Ground-state bootstrap of a double well coupled to two harmonic modes

On the whole of ℝ³, with ħ = 1, H = ½(p_x² + p_y² + p_z²) + V and
  V = (x² − 1)² + y² + x²y² + 0.5(z − x/2)².
Bound the ground energy E₀ on both sides.

Bounds, including derived ones, are rounded outwards (lower ones down, upper ones up). Widths and growth factors come from the printed numbers, and keep two significant digits.

Expanded, V = x⁴ + x²y² − 1.875x² − 0.5xz + y² + 0.5z² + 1. The ground state is invariant under y → −y and (x, z) → (−x, −z). The partial derivatives of V are
  V_x = 4x³ + 2xy² − 3.75x − 0.5z
  V_y = 2x²y + 2y
  V_z = −0.5x + z
Stationarity, ⟨[H, O]⟩ = 0, gives
  O = xp_x: ⟨p_x²⟩ = 4⟨x⁴⟩ + 2⟨x²y²⟩ − 3.75⟨x²⟩ − 0.5⟨xz⟩
  O = yp_y: ⟨p_y²⟩ = 2⟨x²y²⟩ + 2⟨y²⟩
  O = zp_z: ⟨p_z²⟩ = −0.5⟨xz⟩ + ⟨z²⟩
  O = xp_z − zp_x: −4⟨x³z⟩ − 2⟨xy²z⟩ − 0.5⟨x²⟩ + 4.75⟨xz⟩ + 0.5⟨z²⟩ = 0
So E₀ = ⟨ε⟩, with ε = 3x⁴ + 3x²y² − 3.75x² − xz + 2y² + z² + 1.

Every state has ⟨O†O⟩ ≥ 0, and the ground state also has ⟨O†[H, O]⟩ ≥ 0, as O cannot lower its energy. For O = ∂_x + W, with a polynomial W, these are ⟨P⟩ ≥ 0 and ⟨N⟩ ≥ 0, where
  P = xV_x + W² − W_x, N = ½V_xx − 2WV_x + 0.5|∇W|², and likewise in the other variables.

From below:
  O = ∂_x + 0.6x − 0.3z: P₁ = 4x⁴ + 2x²y² − 3.39x² − 0.86xz + 0.09z² − 0.6
  O = ∂_y + 1.4y: P₂ = 2x²y² + 3.96y² − 1.4
  O = ∂_z − 0.3x + 0.9z: P₃ = 0.09x² − 1.04xz + 1.81z² − 0.9
  ε − 0.5P₁ − 0.5P₂ − 0.5P₃ = x⁴ + x²y² − 2.1x² − 0.05xz + 0.02y² + 0.05z² + 2.45
This equals 1.3 + 0.02y² + x²y² + Σ vᵀGv, where the positive pivots of G's Gaussian elimination show that it is a sum of squares:
  v = (x², 1), G = [1, −1.06; −1.06, 1.15], pivots ≈ 1.0, 0.026
  v = (z, x), G = [0.05, −0.025; −0.025, 0.02], pivots ≈ 0.050, 0.0075
Hence E₀ ≥ 1.3.

Give weight 1 to x and y and weight 2 to z and each momentum. Both conditions, for all O up to a total weight, and stationarity, for products of two such O, form a semidefinite program in the moments. Its least and greatest ⟨H⟩ bound E₀, and its duals are checked exactly. The width between the bounds is relative to the zero-point energy, E₀ − min V ≈ 2.27.

constraints | free moments | lower | upper | width | seconds
⟨V⟩ with position moments only | 7 | 0 | none | — | 0.07
weight 2, without ⟨O†[H, O]⟩ ≥ 0 | 7 | 1.37 | none | — | 0.09
weight 2 (10 operators) | 7 | 1.37 | 2.65 | 0.56 | 0.1
weight 3 (22 operators) | 21 | 2.245 | 2.46 | 0.095 | 0.2
weight 4 (49 operators) | 39 | 2.270223 | 2.27067 | 2.0×10⁻⁴ | 0.7
weight 5 (91 operators) | 84 | 2.2703108 | 2.2703139 | 1.4×10⁻⁶ | 4
weight 6 (168 operators) | 134 | 2.27031210 | 2.27031211 | 4.4×10⁻⁹ | 31

Trial states give E₀ ≤ 2.309 (Hartree product) and E₀ ≤ 2.2703146 (24 oscillator states a variable). The bootstrap's upper bound passes the first at weight 4.

With constraints left out at weight 4, each bound's distance from the opposite end of the best interval, [2.27031210, 2.27031211], grows by the factor in brackets:

restriction | lower | upper
momenta appear in no product | 2.237 (×370) | 2.54 (×750)
no product of two momenta | 2.26962 (×7.8) | 2.299 (×80)
no O above weight 2 mixes variables | 2.252 (×210) | 2.39 (×330)
⟨O†O⟩ only to weight 3 | 2.2686 (×19) | 2.333 (×180)
no O of weight 4 acts on x | 2.247 (×260) | 2.44 (×470)

The same constraints bound other means. The further columns are uncertified.

mean of | certified at weight 4 | a loose optimum at weight 2, without ⟨O†[H, O]⟩ ≥ 0 | Hartree product state
x² | [0.5036, 0.5048] | 1.051 | 0.48
y² | [0.29449, 0.29464] | 0.35 | 0.29
z² | [0.55008, 0.55033] | 0.65 | 0.50
x²y² | [0.13349, 0.13380] | 0 within 10⁻⁴ | 0.14
y²z² | [0.16077, 0.16081] | not fixed | 0.15
xz | [0.13088, 0.13141] | 0.36 | 0 within 10⁻⁴
x⁴ | [0.5834, 0.5847] | 1.104 | 0.54
p_x² | [0.6463, 0.6478] | 0.29 | 0.62

The loose optimum has ⟨x⁴⟩/⟨x²⟩² = 1.00, as if |x| took a single value, while the true ratio is in [2.289, 2.306]. The covariance of x² and y² is in [−0.01525, −0.01450], so they are anticorrelated. The variance of x is at least 0.503, so the dipole sum rule makes its polarizability at least 4 × 0.503² ≥ 1.012.